A moment hierarchy for spins 1/2 on a polyhedron of 4 triangles, 6 quadrilaterals and 6 pentagons

All 19 sites have spin s = 1/2. H = Σ J Sᵢ·Sⱼ over 33 bonds:
J = 1 on the path 1–2–…–19, 1–5, 1–15, 2–12, 3–10, 4–8, 6–16, 7–17, 9–18, 11–13, 11–18, 12–15, 13–19, 14–16, 14–19, 17–19
It has 524,288 states and 6 site symmetries. Enclose its ground-state energy E₀.

Bounds are rounded outwards (lower ones down, upper ones up). Gaps and percentages come from the printed bounds.

Luttinger–Tisza. As a matrix, J + diag(μ) ⪰ 0 for μ = 2.67 on {1,2,6,7,9,10}, 2.2 on {3,5,8}, 1.87 on {4}, 2.61 on {11,12,15,16,17,18} and 2.48 on {13,14,19}. Then H + ½Σ μSᵢ² is a sum of squares, and E₀ ≥ −½Σ μ s(s+1) = −½(6×2.67×0.75 + 3×2.2×0.75 + 1.87×0.75 + 6×2.61×0.75 + 3×2.48×0.75) ≥ −17.8463. With s² instead, unentangled states have ⟨H⟩ ≥ −5.9488.

Or split H into solvable pieces and their symmetry images, and add up the minima. S(A) sums the spins on the sites A:
  0.5 S₁·S(2,5,15) ≥ −0.5×(1/2)×(3/2 + 1) = −0.625 [6 images]
  0.5 S₃·S(2,4,10) ≥ −0.5×(1/2)×(3/2 + 1) = −0.625; likewise S₅·S(1,4,6) and S₈·S(4,7,9)
  0.5 S₄·S(3,5,8) ≥ −0.5×(1/2)×(3/2 + 1) = −0.625
  0.5 S₁₁·S(10,18) ≥ −0.5×(1/2)×(1 + 1) = −0.5; likewise S₁₂·S(2,15), S₁₅·S(1,12), S₁₆·S(6,17), S₁₇·S(7,16) and S₁₈·S(9,11)
  0.5 S(11,12,13)² ≥ 0.5×(1/2)×(3/2) = 0.375; likewise S(14,15,16)² and S(17,18,19)²
  0.5 S(13,14,19)² ≥ 0.5×(1/2)×(3/2) = 0.375
Pairs in several pieces get their full J: 2×0.5 = 1 on 1–2, 1–5, 1–15, 3–4, 11–18 (and pairs equivalent by symmetry). Subtract the squares' s(s+1) terms, 6×0.75 = 4.5. So E₀ ≥ −6×0.625 − 3×0.625 − 0.625 − 6×0.5 + 3×0.375 + 0.375 − 4.5 = −12.25. Luttinger–Tisza's optimum would make 0.5 S(13,14,19)² ≈ 0.00, below its minimum.

Singlets on 1–15, 2–12, 3–4, 6–16, 7–17, 8–9, 10–11, 13–14, 18–19 give E₀ ≤ −9×0.75 = −6.75.

Matrix-product states of spin 1/2 keeping 10, 30, 100 and 252 multiplets (4 s) certify E₀ ≤ −9.5324, −9.6933, −9.7389 and −9.7391. From below, minimize ⟨H⟩ over moments that obey ⟨O†O⟩ ≥ 0 for O in a growing span of operators, and two commutator conditions that any ground state meets. Quadratics are Sᵢ·Sⱼ, Sᵢ×Sⱼ and the symmetric traceless tensors SᵢᵃSⱼᵇ. Gaps are relative to the best trial energy, −9.7391:
  the identity and the 19 spins, which is Luttinger–Tisza with the best μ (34 moments, <0.1 s): E₀ ≥ −17.7897, gap 83%
  + quadratics on the 33 bonds (276 moments, 0.1 s): E₀ ≥ −10.9891, gap 13%
  + quadratics on 93 pairs within distance 2 (1439 moments, 2 s): E₀ ≥ −10.6531, gap 9.4%
  + ⟨[H, Sᵢ·Sⱼ×Sₖ]⟩ = 0 on connected sites (1439 moments, 2 s): E₀ ≥ −10.6464, gap 9.3%
  + ⟨[O†, [H, O]]⟩ ≥ 0 on bonds (1439 moments, 3 s): E₀ ≥ −10.5041, gap 7.9%
So −0.55285 ≤ E₀/19 ≤ −0.51258. Entanglement gains at least −5.9488 + 9.7391 = 3.7903, and the enclosure's width, 0.765, is 20% of that.

The quadratics gain 7.1366 in reaching −10.6531. That bound falls to −10.7821 (2% of the gain lost) without Sᵢ·Sⱼ, falls to −10.8974 (3% of the gain lost) without Sᵢ×Sⱼ and falls to −10.6716 (under 1% of the gain lost) without the tensors.

Uncertified mean ⟨Sᵢ·Sⱼ⟩ in the last relaxation (trial state in brackets), for 45 of the 171 pairs:
  distance 1: −0.382 (−0.331) on 3 pairs like 1–2, −0.339 (−0.346) on 6 pairs like 1–5, −0.407 (−0.397) on 6 pairs like 1–15, −0.337 (−0.255) on 3 pairs like 3–4, −0.040 (0.035) on 3 pairs like 11–12, −0.290 (−0.303) on 6 pairs like 11–13, −0.433 (−0.419) on 3 pairs like 11–18
  distance 2: 0.099 (0.103) on 6 pairs like 1–3
  distance 3: −0.033 (−0.055) on 6 pairs like 1–7
  distance 4: 0.005 (0.030) on 3 pairs like 1–9
The pieces' gap of 26% arises as the trial state's unrounded correlations give 0.5 S₁·S(2,5,15) ≈ −0.54 against −0.625, 0.5 S₃·S(2,4,10) ≈ −0.47 against −0.625, 0.5 S₄·S(3,5,8) ≈ −0.38 against −0.625, 0.5 S₁₁·S(10,18) ≈ −0.41 against −0.5, 0.5 S(11,12,13)² ≈ 0.55 against 0.375 and 0.5 S(13,14,19)² ≈ 0.57 against 0.375.

With ⟨H⟩ at most the trial energy, quadratics and commutators certify that in any ground state ⟨Sᵢ·Sⱼ⟩, averaged over the 3 pairs like 11–12, is in [−0.449, 0.215], which leaves its sign open. Likewise S(S+1) ≤ 7.3, so the total spin is at most 3/2.